H₂⁺ in a hard spheroid

Let r₁ and r₂ be the distances from z = −1 and z = 1 on the axis. An electron is kept to r₁ + r₂ < 6, with ψ = 0 on the boundary and H = −½∇² − 1/r₁ − 1/r₂, in atomic units. Enclose E, the lowest level with L_z = 0, in the 3D continuum.

Bounds are rounded outwards (lower ones down, upper ones up), as are the least and greatest ratios before they are added. Gaps come from the printed numbers.

Removing the wall and merging the charges gives E ≥ −2.

With ξ, η = (r₁ ± r₂)/2 and ψ = f(ξ)g(η), 2r₁r₂(H − ε)ψ/ψ = α(ξ) + β(η), where
  αf = (1 − ξ²)f″ − 2ξf′ − (2εξ² + 4ξ)f,
  βg = (η² − 1)g″ + 2ηg′ + 2εη²g.
For positive f and g that vanish at the wall, min α + min β ≥ 0 proves E ≥ ε, and max α + max β ≤ 0 proves E ≤ ε, since (H − ε)ψ/ψ then has one sign (Barta). Put ξ = 1 + 2t in f and η = 1 − 2t in g, with derivatives in t from now on. When a quotient's numerator and denominator are expanded in t^j(1 − t)^(n − j), it is a weighted mean of the ratios of their coefficients.

At ε = −1.2:
  αf = −(t + t²)f″ − (1 + 2t)f′ − (1.6 − 1.6t − 9.6t²)f, and a finite α needs f″(1) = −(3/2)f′(1),
  f = (1 − t)(16 − 26t + 20t² − 7t³ + t⁴) = 16 − 42t + 46t² − 27t³ + 8t⁴ − t⁵,
  α = (16.4 + 9.2t − 11t² − 101.4t³ + 149.2t⁴ − 65.6t⁵ + 9.6t⁶)/(16 − 26t + 20t² − 7t³ + t⁴),
  with ratios 16.4/16 ≈ 1.0250, 107.6/70 ≈ 1.5371, 281/130 ≈ 2.1615, 274.6/133 ≈ 2.0647, 117/80 ≈ 1.4625, 29/27 ≈ 1.0741, 6.4/4 ≈ 1.6000.
  βg = −(t − t²)g″ − (1 − 2t)g′ − (2.4 − 9.6t + 9.6t²)g,
  g = 4 − 6t + 9t² − 6t³ + 3t⁴,
  β = (−3.6 + 4.8t − 9.6t² + 38.4t³ − 91.2t⁴ + 86.4t⁵ − 28.8t⁶)/(4 − 6t + 9t² − 6t³ + 3t⁴),
  with ratios −3.6/4 ≈ −0.9000, −16.8/18 ≈ −0.9333, −39.6/39 ≈ −1.0154, −24/50 ≈ −0.4800, −39.6/39 ≈ −1.0154, −16.8/18 ≈ −0.9333, −3.6/4 ≈ −0.9000.
Since 1.025 − 1.016 > 0, E ≥ −1.2.

At ε = −0.8:
  αf = −(t + t²)f″ − (1 + 2t)f′ − (2.4 + 1.6t − 6.4t²)f,
  f = (1 − t)(36 − 46t + 31t² − 11t³ + 2t⁴) = 36 − 82t + 77t² − 42t³ + 13t⁴ − 2t⁵,
  α = (−4.4 − 9.2t + 83.6t² − 167.6t³ + 151.2t⁴ − 73.6t⁵ + 12.8t⁶)/(36 − 46t + 31t² − 11t³ + 2t⁴),
  with ratios −4.4/36 ≈ −0.122, −35.6/170 ≈ −0.209, −28.4/341 ≈ −0.083, −13.2/373 ≈ −0.035, −8/235 ≈ −0.034, −12/81 ≈ −0.148, −7.2/12 ≈ −0.600.
  βg = −(t − t²)g″ − (1 − 2t)g′ − (1.6 − 6.4t + 6.4t²)g,
  g = 1 − t + t²,
  β = (−0.6 + 2t − 8.4t² + 12.8t³ − 6.4t⁴)/(1 − t + t²),
  with ratios −0.6/1 ≈ −0.600, −0.4/3 ≈ −0.133, −6/4 ≈ −1.500, −0.4/3 ≈ −0.133, −0.6/1 ≈ −0.600.
Since −0.03 − 0.13 < 0, E ≤ −0.8.

Polynomials fitted to flatten α and β do better, and are checked exactly. Numerical solutions guide the fits and each ε. The ranges are taken at ε ≈ E, and gaps are relative to the free level's binding 1/2 for charge 1. Degrees 2 and 3 gave no enclosure.
degree | range of α | range of β | lower | upper | relative gap | seconds
4 | 0.55 | 0.0048 | −1.18 | −0.92 | 0.52 | 0.2
6 | 0.0032 | 6.0e-5 | −1.0383 | −1.0370 | 0.0026 | 0.1
8 | 7.6e-4 | 4.3e-7 | −1.03791 | −1.03763 | 5.6e-4 | 0.2
11 | 4.8e-6 | 2.0e-9 | −1.0377876 | −1.0377858 | 3.6e-6 | 0.2
15 | 4.2e-9 | 1.8e-14 | −1.0377867029 | −1.0377867013 | 3.2e-9 | 0.3
α and β approach the separation constants 0.7595 and −0.7595 (uncertified).

Scaling the wall and both foci together:
focus's z | lower | upper
0.7 | −1.03242 | −1.03241
0.9 | −1.05655 | −1.05654
1 | −1.03779 | −1.03778
1.4 | −0.92769 | −0.92768